Certified correlations of the spin-1 Heisenberg sawtooth chain with biquadratic exchange

Each cell n ∈ ℤ has spins aₙ and bₙ of length 1 (ħ = 1), and

H = Σₙ [aₙ·bₙ + bₙ·aₙ₊₁ + 0.75 aₙ·aₙ₊₁ − 0.5 [(aₙ·bₙ)² + (bₙ·aₙ₊₁)²] − 0.375 (aₙ·aₙ₊₁)²].

Bound the mean of O = aₙ·aₙ₊₁, averaged over n, in every ground state, and then other correlations.

Bounds are rounded outwards (lower ones down, upper ones up). Widths come from the printed bounds.

The spectrum of O runs from −2 to 1. A matrix-product state of bond dimension χ = 48 has energy at most U = −5.3307 per cell. A ground state of H is a trial state for H + tΣₙO, so if that operator's energy is at least L(t), then t⟨O⟩ ≥ L(t) − U.

For t = 0.5, that operator is the sum of the translates of

K = 0.6 a₁·b₁ + 0.4 a₂·b₂ + 0.4 b₁·a₂ + 0.6 b₂·a₃ + 0.625 a₁·a₂ + 0.625 a₂·a₃ − 0.5 (a₂·b₂)² − 0.5 (b₁·a₂)² − 0.1875 (a₁·a₂)² − 0.1875 (a₂·a₃)².

The lowest sectors of K begin at −5.064 for total spin 0, −5.4754 for 1 and −5.033 for 2. So ⟨O⟩ ≥ (−5.476 + 5.3307)/0.5 ≥ −0.291.

For t = −1, take

K = 0.25 a₁·b₁ + 0.75 a₂·b₂ + 0.75 b₁·a₂ + 0.25 b₂·a₃ − 0.125 a₁·a₂ − 0.125 a₂·a₃ − 0.25 (a₁·b₁)² − 0.25 (a₂·b₂)² − 0.25 (b₁·a₂)² − 0.25 (b₂·a₃)² − 0.1875 (a₁·a₂)² − 0.1875 (a₂·a₃)².

The lowest sectors of K begin at −5.325 for total spin 0, −6.129 for 1 and −5.112 for 2. So ⟨O⟩ ≤ (−6.129 + 5.3307)/(−1) ≤ 0.799.

Averaged over translations, any state's density matrix on the consecutive sites a₁, b₁, a₂, b₂, a₃, b₃, a₄ (written a₁…a₄) has equal marginals on its first and last five spins. Minimizing the energy over all such matrices, at round values of t picked with hindsight from the optimization below, gives:

t | L(t) | ⟨O⟩
−1 | −6.026 | ≤ 0.696
−0.5 | −5.660 | ≤ 0.659
−0.2 | −5.4854 | ≤ 0.774
0.2 | −5.3606 | ≥ −0.150
0.5 | −5.377 | ≥ −0.093
1 | −5.627 | ≥ −0.297

With t optimized for each side, and shown rounded, the interval closes as follows. Each row rests on separate certificates, which are not printed. Widths are fractions of the operator's spectral range.

best cluster tried of each length, by L(0) | L(0) | best t (lower, upper) | ⟨O⟩ | width | time
a₁b₁a₂ | −5.699 | 0.513, −9.05 | −1.050 to 0.998 | 68% | 0.2 s
a₁…b₂ | −5.699 | 0.516, −9.0 | −1.050 to 0.998 | 68% | 0.3 s
a₁…a₃ | −5.474 | 0.479, −0.855 | −0.278 to 0.790 | 36% | 0.1 s
a₁…b₃ | −5.470 | 0.499, −0.85 | −0.208 to 0.790 | 33% | 0.2 s
a₁…a₄ | −5.404 | 0.367, −0.505 | −0.073 to 0.658 | 24% | 2 s

Without any U, a₁…a₄ allows −1.501 to 1; with U = −3.658 (χ = 1), −1.488 to 1; with U = −4.782 (χ = 2), −0.844 to 0.977; with U = −5.265 (χ = 4), −0.224 to 0.758; with U = −5.305 (χ = 8), −0.138 to 0.703.

The same method bounds other means. The last two columns, from the density matrix that gives L(0) and from the trial state, are uncertified.

operator | spectral range | proved on a₁…a₄ | width | at L(0) | trial state
aₙ·bₙ | 3 | −1.856 to −0.282 | 52% | −1.137 | −0.576
bₙ·aₙ₊₁ | 3 | −1.856 to −0.282 | 52% | −1.137 | −1.637
aₙ·aₙ₊₁ | 3 | −0.073 to 0.658 | 24% | 0.319 | 0.265
(aₙ·bₙ)² | 3 | 1.763 to 3.796 | 68% | 2.830 | 2.068
(bₙ·aₙ₊₁)² | 3 | 1.763 to 3.796 | 68% | 2.830 | 3.495
(aₙ·aₙ₊₁)² | 3 | 1.150 to 1.790 | 21% | 1.435 | 1.428
bₙ·bₙ₊₁ | 3 | −0.027 to 0.665 | 23% | 0.343 | 0.310
aₙ·bₙ₊₁ | 3 | −0.680 to 0.135 | 27% | −0.304 | −0.109
bₙ·aₙ₊₂ | 3 | −0.680 to 0.135 | 27% | −0.304 | −0.315

The signs of ⟨aₙ·aₙ₊₁⟩, ⟨bₙ·bₙ₊₁⟩, ⟨aₙ·bₙ₊₁⟩ and ⟨bₙ·aₙ₊₂⟩ stay open.